A one-dimensional cluster ABC with contact forces

The real line holds one particle A of mass 9, one particle B of mass 5 and one particle C of mass 9. H = Σpᵢ²/2mᵢ + Σgᵢⱼδ(xᵢ − xⱼ) over three pairs (ħ = 1), where g(AB) = −2, g(AC) = −3 and g(BC) = 1. Is ABC stable, and where is the bottom E of its spectrum?

Decimal bounds, including those on the margin of stability, are rounded outwards (lower ones down, upper ones up). Percentages come from the printed bounds.

A pair of reduced mass μ has the cusp exp(−κ|x|), with κ = −μg: κ(AB) = 2 × 45/14 = 45/7, κ(AC) = 3 × 9/2 = 27/2 and κ(BC) = −1 × 45/14 = −45/14. So AB is bound at −½ × 45/7 × 2 = −45/7 and AC is bound at −½ × 27/2 × 3 = −81/4.

Hall–Post: the internal kinetic energy is the sum of the pairs' relative ones with weights (mᵢ + mⱼ)/23, and each weight divides that pair's energy. Dropping the BC repulsion leaves E ≥ −(45/7)/(14/23) − (81/4)/(18/23) = −14283/392 ≥ −36.4363.

Barta: E is at least the least Hψ/ψ of any positive ψ. The product ψ of the three cusps cancels every δ, and decays in each gap at the rate a = Σκ of the pairs spanning it. With vᵢ = −∂ᵢ ln ψ/mᵢ, the three orderings up to reflection have
ordering | a | v | Hψ/ψ = −Σ½mv² | probability
ABC | 279/14, 72/7 | −31/14, 27/14, 8/7 | −8649/392 − 3645/392 − 288/49 = −7299/196 | 5/52
ACB | 279/14, 45/14 | −31/14, 13/7, 9/14 | −8649/392 − 1521/98 − 405/392 = −7569/196 | 4/13
BAC | 45/14, 72/7 | −9/14, −11/14, 8/7 | −405/392 − 1089/392 − 288/49 = −1899/196 | 31/52
The least value, in ACB, proves E ≥ −7569/196 ≥ −38.6174. The probabilities go as 1/Πa, and averaging gives E ≤ −7731/364 ≤ −21.2390.

The v need not be a gradient. Squaring ∂ᵢ + mᵢvᵢ proves E ≥ −max Σ½mv² whenever the separation speeds of two neighbours, before and after their exchange, add up to at least −2g: 4 for AB, 6 for AC and −2 for BC. The optimum rounds to this, with v reversed and negated in mirror images.
ordering | v | Σ½mv²
ABC | −1.73, 1.84, 0.71 | 24.2005
ACB | −1.76, 1.44, 0.57 | 24.08265
BAC | −1.43, −1, 1.8 | 24.19225
In ACB, for instance, AC has 3.2 + 2.8 = 6 with CAB and CB has −0.87 − 1.13 = −2 with ABC. Hence E ≥ −24.2005.

For an upper bound, let the rate in a gap depend freely on the two groups that it separates: a = 17.9 for A–BC, 4.7 for B–AC and 13.2 for C–AB.
ordering | probability | v | Σ½mv² | contacts Σga
ABC | 0.1313 | −179/90, 0.94, 22/15 | 29.69 | −35.8 + 13.2 = −22.6
ACB | 0.3687 | −179/90, 22/15, 0.94 | 29.69 | −53.7 + 4.7 = −49
BAC | 0.5000 | −0.94, −17/18, 22/15 | 15.90 | −9.4 − 39.6 = −49
The unrounded entries give E ≤ −22.7378, and sums of 3, 8 and 24 such functions give −22.9620, −23.1657 and −23.1998 (0.48 s).

Against E ≤ −23.1998, relative gaps are 57% for Hall–Post, 66% for Barta and 4.1% for the unrounded v, whose bound is −24.1487 (5 ms). Dropping the BC repulsion lowers that to −27.661. Uncertified, the optimum's multipliers (and the trial state) give probability 0.403 (0.468) to BAC, 0.411 (0.391) to ACB and 0.186 (0.141) to ABC, while ⟨δ⟩ is 5.78 (4.99) for AB, 13.04 (13.19) for AC and 2.36 (3.14) for BC.

Thresholds are −81/4 for B + AC, −45/7 for C + AB and 0 for A + BC. So ABC is stable, by at least 2.9498 and at most 3.8987, against B + AC.